Relaxation rate of a birth–death process with stimulated and spontaneous emission

A count n = 0, 1, 2, … rises by one at rate b(n) = 12n²/(n² + 1) + (n + 1) (cooperative self-activation + stimulated and spontaneous emission) and falls by one at rate d(n) = 16 min(n, 3) + 2 max(n − 3, 0) (service + impatience). Bound the generator's gap Δ, with no cut-off on n.

Bounds are rounded outwards (lower ones down, upper ones up), and the constant B in Hardy's inequality is rounded up. Percentages come from the printed bounds.

For any observable f, the differences f(n+1) − f(n) decay under a tridiagonal matrix whose row n is −d(n), a(n) = b(n) + d(n+1), −b(n+1). Constants drop out, so its lowest level is Δ. A positive trial vector with successive ratios v(n) gives Chen's Barta-type bound Δ ≥ inf κ(n), κ = a(n) − d(n)/v(n−1) − b(n+1)v(n).
With v = 1, κ = (n⁴ + 2n³ + 3n² − 22n − 10)/[(n² + 1)(n² + 2n + 2)] for n ≥ 3, and runs 9, 11.4, 13.8, 43/85, 0.756, 0.863, …. Its least value is at n = 3, so Δ ≥ 43/85.
With v = 13/10, κ = (21n⁵ + 886n⁴ + 1751n³ + 3042n² − 1390n + 596)/[130(n² + 1)(n² + 2n + 2)] for n ≥ 3, and runs 6.6, 11.3, 16.7, 6.69, 7.03, 7.26, …. Its least value is at n = 0, so Δ ≥ 33/5.

From π(n+1)/π(n) = b(n)/d(n+1), the equilibrium π runs 0.923, 0.058, 0.014, 0.0038, …, with median 0. Hardy's inequality gives Δ ≥ 1/(4B), where B is the largest product of a tail's probability and the resistance Σ1/(πb) between it and the median. From the unrounded π, the largest is 0.07750 × 1.084 for n ≥ 1. So Δ ≥ 1/(4 × 0.0841) ≥ 2.97.

To force κ ≥ x, take p(n) = b(n+1)v(n) from the pivots p(n) = a(n) − x − b(n)d(n)/p(n−1). Long values of b, d and a are shown to five digits, but used unrounded:
n | b | d | a | p at x = 9.2, rounded down | at 9.3, up
0 | 1 | 0 | 17 | 7.8 | 7.7
1 | 8 | 16 | 40 | 14.3 | 14.1
2 | 12.6 | 32 | 60.6 | 23.2 | 22.8
3 | 14.8 | 48 | 64.8 | 24.9 | 24.4
4 | 277/17 | 50 | 1161/17 | 26.3 | 25.7
5 | 228/13 | 52 | 930/13 | 27.6 | 26.8
6 | 691/37 | 54 | 2763/37 | 28.9 | 27.8
7 | 19.76 | 56 | 77.76 | 30.2 | 28.7
8 | 1353/65 | 58 | 5253/65 | 31.6 | 29.5
9 | 896/41 | 60 | 3438/41 | 33.1 | 30.2
10 | 2311/101 | 62 | 8775/101 | 34.8 | 30.7
11 | 1458/61 | 64 | 5484/61 | – | 30.8
12 | 3613/145 | 66 | 92.917 | – | 30.3
13 | 2204/85 | 68 | 8154/85 | – | 28.5
14 | 5307/197 | 70 | 98.939 | – | 23.5
15 | 3158/113 | 72 | 101.95 | – | 7.03
16 | 7441/257 | 74 | 104.95 | – | −209
As p(10) ≥ (7/5)b(11), continue with v = 7/5. Then κ(11 + j) − 9.2 ≥ (6j⁵ + 279j⁴ + 4908j³ + 39261j² + 127350j + 63906)/[35(j² + 22j + 122)(j² + 24j + 145)] ≥ 0, so Δ ≥ 9.2. The pivot −209 shows that a finite block has a level at or below 9.3, so Δ ≤ 9.3.

The same two tests, with x optimized:
pivots kept | tail v | Δ ≥ | Δ ≤ | width over the best upper bound | seconds
4 | 13/8 | 9.02 | 10.25 | 13% | 0.1
8 | 3/2 | 9.207 | 9.47 | 2.8% | 0.1
12 | 11/8 | 9.2533 | 9.310 | 0.61% | 0.1
16 | 4/3 | 9.2569 | 9.271 | 0.15% | 0.1
20 | 9/7 | 9.25804 | 9.2607 | 0.029% | 0.1
24 | 5/4 | 9.25819 | 9.25866 | 0.0051% | 0.1
28 | 11/9 | 9.25822 | 9.25830 | <0.001% | 0.1

So 9.25822 ≤ Δ ≤ 9.25830, a width of under 0.001% of the upper bound. Hardy reaches 32% of that bound, and v = 13/10 reaches 71%. The test function n has ⟨b⟩/Var n ≈ 1.649/0.1724, about 1.03 times that bound (uncertified).